The saturation field of the Kondo lattice model on the ladder with unequal legs

Spin-½ electrons move on an infinite one-dimensional lattice with sites A and B in each cell. Each site i also has a localized spin ½, labelled i′. Each cell's bonds, with the far end's cell offset in brackets, are of three types:
  α (one leg): A–A(1), with t = 1
  β (the other leg): B–B(1), with t = 0.5
  γ (rungs): A–B, with t = 0.25
Each site has three bonds.

  H = −Σ_bonds t T_ij + Σ_sites J_K S_i·S_i′,

with T_ij = Σ_σ (c†_iσ c_jσ + h.c.), n_i = n_i↑ + n_i↓ and S_i the spin at i. Here J_K = 2. There is n = 1 electron per site. A field adds −ω times the total Sᶻ. What is the least ω = ω_c at which the state with all spins up is a ground state?

Bounds are rounded outwards (lower ones down, upper ones up), and Lanczos's values of Δ up. Percentages come from the printed bounds.

A lower bound on ω_c. The polarized state cannot hop, and is an eigenstate of H with energy 0.5 per site. If one flipped spin changes H by Δ, a dilute gas of them wins for ω < −Δ. Apply 3 S⁻_A − S⁻_A′, summed over the cells R with phase exp(ikR) at k = π. Lanczos's recursion from this state has the diagonal elements −1.6, −7337/15905, ≈−1.4378, ≈−0.66280, ≈−1.2579 and squared couplings 7.9525, ≈4.8154, ≈3.7739, ≈4.9309. Numbers marked ≈ are rounded from exact fractions, which the later steps use. Two vectors give Δ ≤ −3.9075, and further ones −4.6148, −4.8410 and −4.9627.
A larger basis has every configuration, up to translation, that H reaches in a few steps from a flip within one site. With 98 of them, the lowest Δ is about −2.215 at k = 0, −2.509 at π/6, −3.244 at π/3, −3.998 at π/2, −4.597 at 2π/3, −4.978 at 5π/6 and −5.109 at π. At k = π the proved bounds are:
steps | configurations | ω_c is at least
1 | 10 | 4.0211
2 | 18 | 4.6326
3 | 26 | 4.8605
4 | 34 | 4.9643
6 | 50 | 5.0509
9 | 74 | 5.0936
12 | 98 | 5.1088
The flip can also fall apart. A hole at k = π changes H by at most −2.5590, and a distant down electron at k = 0 by at most −2.5590, so ω_c ≥ 5.118, which is better.

An upper bound. Spread the terms of one cell of H − ωSᶻ over equivalent places in a cluster operator h, or in several (I, II, …). The whole is then a positive sum of symmetric copies of these, so if all spins up is lowest in each, it is an exact ground state. The table has the least ω for which this was proved, with each type of term's total shared equally and with the shares optimized. In equal sharing, each of several clusters counts once for every symmetric copy that it has per cell. Sites are named by position, so B1 is site B of cell 1.
row | sites | bonds | equal weights | optimized | excess over 5.118 | seconds
(a) | A0 A1; B0 B1; A0 B0 | 1α; 1β; 1γ | 7.083 | 5.233 | 2.2% | 0.5
(b) | A0 B0 A1; B0 B1 B2 | 1α 1γ; 2β | 5.264 | 5.230 | 2.2% | 0.4
(c) | A0 B0 A1 B1 | 1α 1β 2γ | 5.228 | 5.228 | 2.1% | 0.4

Row (a), with sites numbered from 1 as listed, has bonds α 12 in I, β 12 in II and γ 12 in III. At ω = 5.24, take
  h on I = −T_12 + 2(S_1·S_1′ + S_2·S_2′)/2 − 5.125(Sᶻ_1 + Sᶻ_2)/2 − 5.237(Sᶻ_1′ + Sᶻ_2′)/2.
  h on II = −0.5 T_12 − 2.005(Sᶻ_1 + Sᶻ_2)/2 − 0.005(Sᶻ_1′ + Sᶻ_2′)/2.
  h on III = −0.25 T_12 + 2 S_2·S_2′ − 0.115 Sᶻ_1 − 0.003 Sᶻ_1′ − 3.235 Sᶻ_2 − 5.235 Sᶻ_2′.
All spins up has −4.681, −1.005 and −3.794. With Sᶻ lower by ½, 1, 3/2, … the lowest levels exceed that by about 0.03, 0.003, 1.79, 2.37, 4.42, 5.24, 7.83, 10.36 on I; 0.001, 0.003, 0.004, 0.005, 0.006, 0.008, 1.01, 2.01 on II; 0.002, 0.002, 0.005, 0.005, 1.16, 1.93, 6.44, 8.59 on III. So ω_c ≤ 5.24. The table's 5.233 has a separate certificate, not shown, with less rounded coefficients.

Result: 5.118 ≤ ω_c ≤ 5.228. So no larger complex can lie more than 0.11 per flip below the best of the trial states. The upper bound comes from row (c), by a separate certificate that is not shown.